Lehmann's bounds on three ¹A₁ levels of BeH₂⁴⁺ (isosceles triangle with apex angle 150°, R = 1.25 bohr)

Two electrons move in the continuum around fixed nuclei: H(1) and H(2) are each a distance R from Be, at an angle of 150°, where R = 1.25. In atomic units Ĥ = h₁ + h₂ + 1/r₁₂, with h = −∇²/2 − 1/r_H(1) − 4/r_Be − 1/r_H(2). Energies omit the nuclear repulsion, 2·4/1.25 + 1/2.415 ≈ 6.814. The point group is C2v, with H(1) at (0, 1.21, −0.22), Be at (0, 0, 0.11) and H(2) at (0, −1.21, −0.22). In the sector ¹A₁ (totally symmetric), the levels are E₀ ≤ E₁ ≤ …, with each multiplet counted once. Enclose the lowest few together.

Energy bounds are rounded outwards (lower ones and ρ down, upper ones up), and certified gaps are rounded up. Heights above E₀ and their percentages come from the printed bounds.

The states of h below −1.48 are counted by the eigenvalues above 1 of its Birman–Schwinger kernel. Expanding that in 1518 Sturmians, with a bound on the rest, shows that eigenvalue number 15 is at most 0.919, so there are only 14: 7×a₁ + 3×b₂ + 3×b₁ + a₂. Gaussian orbitals |i⟩ approximate those, and 4×b₂ + 7×a₁ + 3×b₁ + a₂ more allow for correlation. Bounds on their residuals prove h ≥ Σ eᵢ|i⟩⟨i| − 1.48(1 − P), where P projects on all 29. These are the main ones used below, with their radius about the centre of charge, their mean inverse distance from each kind of centre (which shows where they sit) and their e:

orbital | √⟨r²⟩ | ⟨1/r_H(1)⟩ | ⟨1/r_Be⟩ | e
1a₁ | 0.445 | 0.80 | 4.00 | −9.604
2a₁ | 1.32 | 0.91 | 1.12 | −3.613
3a₁ | 1.3 | 0.65 | 1.10 | −3.237
4a₁ | 1.8 | 0.75 | 0.68 | −2.173
5a₁ | 2.2 | 0.49 | 0.58 | −1.778
6a₁ | 2.6 | 0.46 | 0.57 | −1.724
7a₁ | 2.9 | 0.40 | 0.55 | −1.614

Without repulsion a configuration has its bare energy, the sum of its e. A state with an electron outside P is only known to lie above −9.604 − 1.48 = −11.084, a ceiling on every bound from these orbitals. Bazley's projection restores part of the repulsion: by Cauchy–Schwarz, 1/r₁₂ is at least the operator that is (Q r₁₂ Q)⁻¹ on a set Q of configurations and 0 elsewhere, so that replacement lowers every level.

Alone in Q, a configuration is lifted by 1/⟨r₁₂⟩, which is less than its true ⟨1/r₁₂⟩, while the others stay at their bare energies. The lowest few are:

sector | configuration | bare | ⟨r₁₂⟩ | bare + 1/⟨r₁₂⟩ | ⟨1/r₁₂⟩
¹A₁ | (1a₁)² | −9.604 − 9.604 = −19.208 | 0.5473 | −17.38 | 2.50
¹A₁ | 1a₁ 2a₁ | −9.604 − 3.613 = −13.217 | 1.298 | −12.45 | 1.07
¹A₁ | 1a₁ 3a₁ | −9.604 − 3.237 = −12.841 | 1.219 | −12.02 | 1.11
¹A₁ | 1a₁ 4a₁ | −9.604 − 2.173 = −11.777 | 1.752 | −11.21 | 0.680
¹A₁ | 1a₁ 5a₁ | −9.604 − 1.778 = −11.382 | 2.119 | −10.91 | 0.583
¹A₁ | 1a₁ 6a₁ | −9.604 − 1.724 = −11.328 | 2.497 | −10.93 | 0.555
¹A₁ | 1a₁ 7a₁ | −9.604 − 1.614 = −11.218 | 2.647 | −10.84 | 0.541

That projection supplies a ρ ≤ Eₙ. Take the lowest n Ritz functions ψ of K correlated Gaussians, with upper bounds λ and residuals r = (Ĥ − λ)ψ. If their matrix of (Ĥ − x)(Ĥ − ρ) has k negative eigenvalues, then at least k levels lie between x and ρ, so Eₙ₋ₖ > x. That is Lehmann's bound. Even with half its kinetic energy, h is certified to stay above −18.6. So with T the electrons' kinetic energy and any s > 0, Ĥ + c ≥ (T + s)/2 for c = 37.2 + s/2. Dividing the product by Ĥ + c gives a weighted bound, in which (ρ + c)μ takes the place of ‖r‖² when x is near λ, for a certified μ ≥ 2⟨r|(T + s)⁻¹|r⟩. For comparison, "one by one" estimates the gap from applying that to single functions from the top down, each taking as its ρ the better of the result for the level above and Bazley's bound on it.

¹A₁ has 14·15/2 (a₁⊗a₁) + 7·8/2 (b₂⊗b₂) + 6·7/2 (b₁⊗b₁) + 2·3/2 (a₂⊗a₂) = 157 configurations. With Q made from the lowest orbitals:

orbitals | size of Q | E₀ ≥ | E₁ ≥ | E₂ ≥ | E₃ ≥
1 | 1 | −17.382 | −13.217 | −12.841 | −11.777
2 | 2 | −17.378 | −13.217 | −12.841 | −11.777
3 | 4 | −17.331 | −12.841 | −12.408 | −11.777
4 | 5 | −17.328 | −12.841 | −12.406 | −11.777
6 | 12 | −17.309 | −12.406 | −11.996 | −11.382
9 | 18 | −17.307 | −12.405 | −11.994 | −11.382
14 | 41 | −17.288 | −12.374 | −11.960 | −11.201
21 | 83 | −17.234 | −12.328 | −11.924 | −11.172
29 | 157 | −17.020 | −12.264 | −11.870 | −11.157

Take n = 3, ρ = −11.157, s = 10 and c = 42.2. In brackets is each Ritz value's gap to its weighted lower bound, with both rounded outwards:

K | λ₀ | λ₁ | λ₂ | seconds
12 | −16.784 (2.601) | −12.097 (6.078) | −11.733 (5.717) | 0.3
24 | −16.850 (0.164) | −12.201 (2.716) | −11.809 (1.757) | 0.7
48 | −16.860 (0.024) | −12.224 (0.214) | −11.839 (0.389) | 2.2
96 | −16.8623 (0.0033) | −12.227 (0.026) | −11.843 (0.044) | 7.2
192 | −16.86252 (0.00031) | −12.2281 (0.0032) | −11.8442 (0.0071) | 26
384 | −16.862545 (0.000037) | −12.22817 (0.00050) | −11.8443 (0.0013) | 100

At K = 384, the certified gaps compare with the estimates from the matrix's diagonal alone:

level | ‖r‖²/(ρ − λ) | unweighted gap | μ(ρ + c)/(ρ − λ) | weighted gap | one by one
E₀ | 1.36/5.705545 ≈ 0.24 | 0.25 | 6.58×10⁻⁶·31.043/5.705545 ≈ 3.6×10⁻⁵ | 0.000037 | 4.3×10⁻⁵
E₁ | 1.47/1.07117 ≈ 1.4 | 1.5 | 1.69×10⁻⁵·31.043/1.07117 ≈ 0.00049 | 0.00050 | 0.0013
E₂ | 1.21/0.6873 ≈ 1.8 | 1.7 | 2.67×10⁻⁵·31.043/0.6873 ≈ 0.0012 | 0.0013 | 0.0012

level | leading configurations (uncertified) | best enclosure | height above E₀
E₀ | (1a₁)² 98% | [−16.862582, −16.862545] | —
E₁ | 1a₁ 2a₁ 94% | [−12.22867, −12.22817] | [4.633875, 4.634412] (±0.0058%)
E₂ | 1a₁ 3a₁ 93% | [−11.8456, −11.8443] | [5.016945, 5.018282] (±0.013%)